From DQG towards DQG+T1+T2, one inequality at a time: the ozonide ion (O₃⁻) with O1–O2–O3 at 150°, (5e, 5o)

The model geometry is C2v, with these bond lengths in Å: O1–O2, O2–O3 1.33. Angle: O1–O2–O3 116°. From there the angle O1–O2–O3 is set to 150°. H is the Coulomb Hamiltonian of 5 electrons in the 5 natural orbitals of a ²B₁ CASSCF/cc-pVDZ solution, with 10 inner orbitals (5 a₁, 1 a₂, 1 b₁, 3 b₂) kept full. This finite model is defined by its integrals in double precision, and its lower bounds say nothing about the continuum.

Orbitals (C2v labels; main atomic weights):
1 (b₂): σ(O–O); O1/O3 2p 53%, O2 2p 45%
2 (a₁): σ(O–O); O2 2p 53%, O1/O3 2p 32%
3 (b₁): π*(O–O); O2 2p 60%, O1/O3 2p 38%
4 (a₁): σ*(O–O); O1/O3 2p 62%, O2 2s 17%
5 (b₂): σ*(O–O); O1/O3 2p 44%, O2 2p 40%

The determinant Φ with occupations |22100⟩ and unpaired spins up lies at −224.2893 hartree. E is H's lowest doublet eigenvalue, in millihartree (mEh) from there, and −E will be called the correlation energy. Starting from the DQG lower bound, how much does each short violated inequality of type T1 or T2 buy?

Energy bounds are rounded outwards (lower ones down, upper ones up). The gaps and percentages that follow come from the printed numbers.

⟨H⟩ is linear in the one- and two-electron density matrices (the moments), so its minimum under conditions that every state obeys is a lower bound, here certified in interval arithmetic. The minimizing moments are called the optimum. With annihilators a, occupations n = a†a and their total N, ⟨B†B⟩ ≥ 0 for any linear combination B of monomials aa (D), a†a† (Q) or a†a (G). For aaa (T1) or a†aa (T2), the three-electron terms cancel in ⟨B†B + BB†⟩ ≥ 0. With S_z = S = 1/2, the sum rules are ⟨X(N↑ − 3)⟩ = ⟨X(N↓ − 2)⟩ = ⟨XS₊⟩ = 0 for X = 1 or a†a.

Full CI (19 ²B₁ functions) gives a state Ψ with the leading weights |22100⟩ 0.958, |11111⟩ 0.015, |20120⟩ 0.010, |02102⟩ 0.0062, |02120⟩ 0.0051, |21110⟩ 0.0027 and occupations 1.960, 1.959, 1.000, 0.050, 0.031. Ψ proves E ≤ −73.2407 and is numerically exact, so a lower bound's gap to that is its own slack. DQG gives E ≥ −75.225, a gap of 2.7% of the correlation energy, and DQG+T1+T2 gives E ≥ −73.2446 (0.0053%, in 0.5 s). Each step below finds a few monomials that expose a violation in the last optimum, imposes the condition on all their combinations (a small block of its matrix), and minimizes again. Progress is given as a share of the way from DQG to DQG+T1+T2. Moments are uncertified, and those of the DQG optimum include the occupations 1.961, 1.955, 1.000, 0.050, 0.034.

Step 1. The optimum violates T1 on orbitals 1, 2 [σ(O–O)] and 4, 5 [σ*(O–O)]. Take B₁ = a₅↑a₂↓a₂↑ and B₂ = a₄↓a₂↑a₁↑ (braces are anticommutators).
rounded mean of | Ψ | DQG
{B₁†, B₁} = n₂↑n₂↓n₅↑ + (1−n₂↑)(1−n₂↓)(1−n₅↑) = 1 − n₂↑ − n₂↓ − n₅↑ + n₂↑n₂↓ + n₂↑n₅↑ + n₂↓n₅↑ | 0.0170 | 0.0200
{B₂†, B₂} = n₁↑n₂↑n₄↓ + (1−n₁↑)(1−n₂↑)(1−n₄↓) | 0.0016 | −0.0004
{B₁†, B₂} = −[n₂↑ + (1−n₂↑)]a†₂↓a†₅↑a₄↓a₁↑ = −a†₂↓a†₅↑a₄↓a₁↑ | −0.0041 | −0.0052
The last column's −0.0004 for B₂ is already impossible, and the cross term makes it worse. For B = B₁ + 3B₂, ⟨B†B + BB†⟩ = 0.0200 − 9×0.0004 − 6×0.0052 = −0.0148, against 0.0068 in Ψ. Then E ≥ −75.193, up by 0.032, and 1.6% of the way.

Step 2. The optimum violates T1 on orbitals 1 [σ(O–O)] and 4, 5 [σ*(O–O)]. Take B₁ = a₅↓a₄↑a₁↑ and B₂ = a₅↑a₄↓a₁↑.
rounded mean of | Ψ | after step 1
{B₁†, B₁} = n₁↑n₄↑n₅↓ + (1−n₁↑)(1−n₄↑)(1−n₅↓) = 1 − n₁↑ − n₄↑ − n₅↓ + n₁↑n₄↑ + n₁↑n₅↓ + n₄↑n₅↓ | 0.0100 | 0.0074
{B₂†, B₂} = n₁↑n₄↓n₅↑ + (1−n₁↑)(1−n₄↓)(1−n₅↑) | 0.0044 | 0.0023
{B₁†, B₂} = [n₁↑ + (1−n₁↑)]a†₄↑a†₅↓a₅↑a₄↓ = a†₄↑a†₅↓a₅↑a₄↓ | −0.0066 | −0.0060
In the last column the cross term's size exceeds the Cauchy–Schwarz limit √(0.0074×0.0023) = 0.0041. For B = B₁ + B₂, ⟨B†B + BB†⟩ = 0.0074 + 0.0023 − 2×0.0060 = −0.0023, against 0.0012 in Ψ. Then E ≥ −75.119, up by 0.074, and 5.4% of the way.

Step 3. The optimum violates T2 on orbitals 1 [σ(O–O)] and 3 [π*(O–O)]. For B = a†₁↓a₃↓a₃↑, {B†, B} = (1−n₁↓)n₃↑n₃↓ + n₁↓(1−n₃↑)(1−n₃↓) = n₁↓ − n₁↓n₃↑ − n₁↓n₃↓ + n₃↑n₃↓ has the rounded mean 0.0000 in Ψ, but −0.0006 in that optimum. Then E ≥ −75.104, up by 0.015, and 6.1% of the way.

Step 4. The optimum violates T1 on orbitals 1, 2 [σ(O–O)] and 4, 5 [σ*(O–O)]. Take B₁ = a₅↓a₅↑a₂↑ and B₂ = a₅↓a₄↑a₁↑.
rounded mean of | Ψ | after step 3
{B₁†, B₁} = n₂↑n₅↑n₅↓ + (1−n₂↑)(1−n₅↑)(1−n₅↓) = 1 − n₂↑ − n₅↑ − n₅↓ + n₂↑n₅↑ + n₂↑n₅↓ + n₅↑n₅↓ | 0.0170 | 0.0199
{B₂†, B₂} = n₁↑n₄↑n₅↓ + (1−n₁↑)(1−n₄↑)(1−n₅↓) | 0.0100 | 0.0085
{B₁†, B₂} = [n₅↓ + (1−n₅↓)]a†₂↑a†₅↑a₄↑a₁↑ = a†₂↑a†₅↑a₄↑a₁↑ | 0.0129 | 0.0138
In the last column the cross term's size exceeds the Cauchy–Schwarz limit √(0.0199×0.0085) = 0.0130. For B = 2B₁ − 3B₂, ⟨B†B + BB†⟩ = 4×0.0199 + 9×0.0085 − 12×0.0138 = −0.0095, against 0.0032 in Ψ. Then E ≥ −75.055, up by 0.049, and 8.6% of the way.

Step 5. The optimum violates T1 on orbitals 1, 2 [σ(O–O)] and 4, 5 [σ*(O–O)]. Take B₁ = a₄↓a₄↑a₁↑, B₂ = a₄↑a₂↑a₁↓ and B₃ = a₅↑a₄↑a₂↓.
rounded mean of | Ψ | after step 4
{B₁†, B₁} = n₁↑n₄↑n₄↓ + (1−n₁↑)(1−n₄↑)(1−n₄↓) = 1 − n₁↑ − n₄↑ − n₄↓ + n₁↑n₄↑ + n₁↑n₄↓ + n₄↑n₄↓ | 0.0166 | 0.0191
{B₂†, B₂} = n₁↓n₂↑n₄↑ + (1−n₁↓)(1−n₂↑)(1−n₄↑) | 0.0061 | 0.0054
{B₃†, B₃} = n₂↓n₄↑n₅↑ + (1−n₂↓)(1−n₄↑)(1−n₅↑) | 0.0016 | 0.0009
{B₁†, B₂} = −[n₄↑ + (1−n₄↑)]a†₁↑a†₄↓a₂↑a₁↓ = −a†₁↑a†₄↓a₂↑a₁↓ | −0.0006 | −0.0007
{B₁†, B₃} = [n₄↑ + (1−n₄↑)]a†₁↑a†₄↓a₅↑a₂↓ = a†₁↑a†₄↓a₅↑a₂↓ | 0.0041 | 0.0047
{B₂†, B₃} = −[n₄↑ + (1−n₄↑)]a†₁↓a†₂↑a₅↑a₂↓ = −a†₁↓a†₂↑a₅↑a₂↓ | 0.0011 | 0.0023
For B = B₁ + B₂ − 3B₃, the last column gives ⟨B†B + BB†⟩ = 0.0191 + 0.0054 + 9×0.0009 − 2×0.0007 − 6×0.0047 − 6×0.0023 = −0.0108, against 0.0047 in Ψ. Then E ≥ −75.025, up by 0.030, and 10% of the way.

Step 6. The optimum violates T1 on orbitals 1, 2 [σ(O–O)] and 4, 5 [σ*(O–O)]. Take B₁ = a₅↓a₂↓a₂↑ and B₂ = a₄↓a₂↓a₁↑.
rounded mean of | Ψ | after step 5
{B₁†, B₁} = n₂↑n₂↓n₅↓ + (1−n₂↑)(1−n₂↓)(1−n₅↓) = 1 − n₂↑ − n₂↓ − n₅↓ + n₂↑n₂↓ + n₂↑n₅↓ + n₂↓n₅↓ | 0.0167 | 0.0194
{B₂†, B₂} = n₁↑n₂↓n₄↓ + (1−n₁↑)(1−n₂↓)(1−n₄↓) | 0.0044 | 0.0029
{B₁†, B₂} = [n₂↓ + (1−n₂↓)]a†₂↑a†₅↓a₄↓a₁↑ = a†₂↑a†₅↓a₄↓a₁↑ | 0.0084 | 0.0088
In the last column the cross term's size exceeds the Cauchy–Schwarz limit √(0.0194×0.0029) = 0.0075. For B = B₁ − 2B₂, ⟨B†B + BB†⟩ = 0.0194 + 4×0.0029 − 4×0.0088 = −0.0042, against 0.0007 in Ψ. Then E ≥ −74.996, up by 0.029, and 12% of the way.

Step 7. The optimum violates T1 on orbitals 1, 2 [σ(O–O)] and 4, 5 [σ*(O–O)]. Take B₁ = a₄↓a₄↑a₂↓ and B₂ = a₅↓a₄↓a₁↑.
rounded mean of | Ψ | after step 6
{B₁†, B₁} = n₂↓n₄↑n₄↓ + (1−n₂↓)(1−n₄↑)(1−n₄↓) = 1 − n₂↓ − n₄↑ − n₄↓ + n₂↓n₄↑ + n₂↓n₄↓ + n₄↑n₄↓ | 0.0058 | 0.0044
{B₂†, B₂} = n₁↑n₄↓n₅↓ + (1−n₁↑)(1−n₄↓)(1−n₅↓) | 0.0012 | 0.0005
{B₁†, B₂} = −[n₄↓ + (1−n₄↓)]a†₂↓a†₄↑a₅↓a₁↑ = −a†₂↓a†₄↑a₅↓a₁↑ | 0.0023 | 0.0027
In the last column the cross term's size exceeds the Cauchy–Schwarz limit √(0.0044×0.0005) = 0.0015. For B = B₁ − 2B₂, ⟨B†B + BB†⟩ = 0.0044 + 4×0.0005 − 4×0.0027 = −0.0044, against 0.0014 in Ψ. Then E ≥ −74.950, up by 0.046, and 14% of the way.

Step 8. The optimum violates T1 on orbitals 1 [σ(O–O)] and 4, 5 [σ*(O–O)]. Take B₁ = a₅↑a₄↓a₄↑ and B₂ = a₅↑a₁↓a₁↑.
rounded mean of | Ψ | after step 7
{B₁†, B₁} = n₄↑n₄↓n₅↑ + (1−n₄↑)(1−n₄↓)(1−n₅↑) = 1 − n₄↑ − n₄↓ − n₅↑ + n₄↑n₄↓ + n₄↑n₅↑ + n₄↓n₅↑ | 0.9590 | 0.9596
{B₂†, B₂} = n₁↑n₁↓n₅↑ + (1−n₁↑)(1−n₁↓)(1−n₅↑) | 0.0058 | 0.0041
{B₁†, B₂} = [n₅↑ + (1−n₅↑)]a†₄↑a†₄↓a₁↓a₁↑ = a†₄↑a†₄↓a₁↓a₁↑ | −0.0706 | −0.0677
In the last column the cross term's size exceeds the Cauchy–Schwarz limit √(0.9596×0.0041) = 0.0627. For B = B₁ + 12B₂, ⟨B†B + BB†⟩ = 0.9596 + 144×0.0041 − 24×0.0677 = −0.0748, against 0.0998 in Ψ. Then E ≥ −74.938, up by 0.012, and 14% of the way.

Some later steps, taken in the same way:
step | type | the block's lowest eigenvalue | E ≥ | of the way | gap over −E
10 | T2 | −0.00071 | −74.895 | 17% | 2.3%
15 | T1 | −0.00064 | −74.827 | 20% | 2.2%
20 | T1 | −0.00060 | −74.736 | 25% | 2.0%
30 | T1 | −0.00036 | −74.447 | 39% | 1.6%
40 | T1 | −0.00025 | −74.345 | 44% | 1.5%

At step 10, withdrawing the block of step 1, 2, 3, 4, 5, 6, 7 or 8 would cost under 0.001, 0.028, 0.038, 0.051, 0.043, 0.075, 0.047 or 0.009 mEh. After step 40, the whole matrices still have an eigenvalue of −0.00089 in T1 and −0.0014 in T2.